Lower bounds from smaller clusters, for charges (+1, −1, −1, +3, −2) of masses (1.5, 1.5, 1.5, 1, 1)

Five point charges move in continuous three-dimensional space, with H = Σ pᵢ²/2mᵢ + Σᵢ<ⱼ qᵢqⱼ/rᵢⱼ and ħ = 1. Particles 1 to 5 have charges +1, −1, −1, +3, −2 and masses 1.5, 1.5, 1.5, 1, 1. E is the bottom of the spectrum, at zero total momentum, with identical particles symmetric in space. Labels such as 12 name groups of particles. Bound E by splitting H.

Bounds are rounded outwards (lower ones down, upper ones up), with each ν in the sums over pairs rounded down. Gaps, and percentages of them, come from the printed numbers.

If H is split into pieces, E is at least the sum of their ground energies. An attraction −g/r with kinetic energy νk²/2, where the momentum k is conjugate to the separation, has the ground energy −g²/(2ν). An isolated pair has ν = 1/mᵢ + 1/mⱼ:
attracting pairs | g | ν | energy alone
12, 13 | 1 | 4/3 | −0.375
15 | 2 | 5/3 | −1.2
24, 34 | 3 | 5/3 | −2.7
45 | 6 | 2 | −9

Drop the repulsions (14, 23, 25, 35) and divide each particle's kinetic energy equally among its attractions. Rounded down, the pairs get ν₁₂ = ν₁₃ = 5/9; ν₁₅ = 13/18; ν₂₄ = ν₃₄ = 2/3; ν₄₅ = 5/6, so E ≥ −½[2 × 1/(5/9) + 4/(13/18) + 2 × 9/(2/3) + 36/(5/6)] ≥ −39.670. Better, particle 1 gives 0.2 to 12, 0.2 to 13 and 0.6 to 15; 2 gives 0.17 to 12 and 0.83 to 24; 3 gives 0.17 to 13 and 0.83 to 34; 4 gives 0.2 to 24, 0.2 to 34 and 0.6 to 45; 5 gives 0.1 to 15 and 0.9 to 45. Then ν₁₂ = ν₁₃ = 0.2466; ν₁₅ = 0.5; ν₂₄ = ν₃₄ = 0.7533; ν₄₅ = 1.5, and E ≥ −½[2 × 1/0.2466 + 4/0.5 + 2 × 9/0.7533 + 36/1.5] ≥ −32.003.

At zero total momentum p₁ can be eliminated, and any combination Σcₙpₙ with cⱼ − cᵢ = 1 (and c₁ = 0) is conjugate to the separation of i and j. A semidefinite program picks
k₁₂ = p₂ + 0.505p₃ + 0.578p₄ + 0.526p₅, ν₁₂ = 0.462
k₁₃ = 0.505p₂ + p₃ + 0.578p₄ + 0.526p₅, ν₁₃ = 0.462
k₁₅ = 0.598p₂ + 0.598p₃ + 0.754p₄ + p₅, ν₁₅ = 0.867
k₂₄ = −0.584p₂ + 0.1p₃ + 0.416p₄ + 0.19p₅, ν₂₄ = 1.18
k₃₄ = 0.1p₂ − 0.584p₃ + 0.416p₄ + 0.19p₅, ν₃₄ = 1.18
k₄₅ = −0.121p₂ − 0.121p₃ − 0.499p₄ + 0.501p₅, ν₄₅ = 1.822
To three decimals, Σνk² is 1.331p₂² + 1.331p₃² + 1.664p₄² + 1.665p₅² + 1.331p₂·p₃ + 1.33p₂·p₄ + 1.33p₂·p₅ + 1.33p₃·p₄ + 1.33p₃·p₅ + 1.331p₄·p₅, and twice the kinetic energy is 1.333p₂² + 1.333p₃² + 1.667p₄² + 1.667p₅² + 1.333p₂·p₃ + 1.333p₂·p₄ + 1.333p₂·p₅ + 1.333p₃·p₄ + 1.333p₃·p₅ + 1.333p₄·p₅. Unrounded, the latter minus the former is positive semidefinite. So E ≥ −½[2 × 1/0.462 + 4/0.867 + 2 × 9/1.18 + 36/1.822] ≥ −21.978.

A triple can also keep part of a repulsion. Each takes a positive part of the kinetic form, which fixes its three ν (rounded here, with their shares of the isolated values; the rest of each is spent in triples that lack that pair). Its energy is at least inf (hφ)/φ for its Hamiltonian h and any φ > 0 (Barta). Here log φ is a polynomial of 255 terms in compactified distances, and Bernstein expansions verify the infimum. With optimized shares:
123: potential −0.4/r₁₂ − 0.4/r₁₃ + 0.35/r₂₃, with ν₁₂ = 0.3966 (30%), ν₁₃ = 0.3966 (30%), ν₂₃ = 0.0187 (1.4%). Its pair 12 alone would have −0.2017, and the triple is above −0.2558.
124 (and likewise 134): potential −0.6/r₁₂ − 0.36/r₂₄ + 0.465/r₁₄, with ν₁₂ = 0.5505 (41%), ν₂₄ = 0.2695 (16%), ν₁₄ = 0.0673 (4.0%). Its pair 12 alone would have −0.3270, and the triple is above −0.3292.
234: potential −0.57/r₂₄ − 0.57/r₃₄ + 0.65/r₂₃, with ν₂₄ = 0.3652 (22%), ν₃₄ = 0.3652 (22%), ν₂₃ = 0.0581 (4.4%). Its pair 24 alone would have −0.4448, and the triple is above −0.4517.
245 (and likewise 345): potential −2.07/r₂₄ − 2.07/r₄₅ + 2/r₂₅, with ν₂₄ = 0.8586 (52%), ν₄₅ = 0.6831 (34%), ν₂₅ = 0.3453 (21%). Its pair 45 alone would have −3.136, and the triple is above −3.2129.
145: potential −2/r₁₅ − 1.86/r₄₅ + 2.07/r₁₄, with ν₁₅ = 0.8804 (53%), ν₄₅ = 0.6305 (32%), ν₁₄ = 0.1401 (8.4%). Its pair 45 alone would have −2.744, and the triple is above −2.7621.
No attraction goes to 125 or 135. So E ≥ −0.2558 − 2 × 0.3292 − 0.4517 − 2 × 3.2129 − 2.7621 ≥ −10.554.

From above, 300 correlated Gaussians give E ≤ −9.970, in ball arithmetic. Relative to that energy:
pieces | E ≥ | gap | seconds
pairs, equal shares | −39.670 | 298% | –
pairs, tuned shares | −32.003 | 221% | –
pairs, mixed momenta | −21.978 | 120% | 0.04
triples | −10.554 | 5.9% | 110
Thus −10.554 ≤ E ≤ −9.970, from the row for triples. Triples close 95% of the gap that pairs leave.

The rest is uncertified. The triples' own trial energies add up to −10.495, so up to about 10% of their gap comes from bounding them, and the rest from the splitting. With the repulsions dropped, the best triples would give about −21.5. In the Gaussian state the repulsion is 1.37 (14), 0.466 (23) and 2.95 (25, 35), or 40% of the pairs' gap of 12.008. Each triple's mean in that state exceeds its bound. The last column is the loss, relative to |E|, of the best splitting without that triple and its copies.
triple | mean | excess, over all copies | loss without it
123 | −0.1960 | 0.0598 | 1.2%
124 (×2) | −0.2694 | 0.1196 | 4.8%
234 | −0.3734 | 0.0783 | 2.4%
245 (×2) | −3.1013 | 0.2232 | 45%
145 | −2.6600 | 0.1021 | 17%

The relaxations' optimal ⟨1/r⟩, beside the Gaussian state's:
pairs | coupling | pairs' optimum | triples' optimum | Gaussians
12, 13 | −1 | 2.16 | 0.85 | 0.614
14 | +3 | dropped | 0.53 | 0.455
15 | −2 | 2.31 | 0.69 | 0.466
23 | +1 | dropped | 0.50 | 0.466
24, 34 | −3 | 2.54 | 1.1 | 0.829
25, 35 | +2 | dropped | 0.80 | 0.737
45 | −6 | 3.29 | 2.8 | 2.93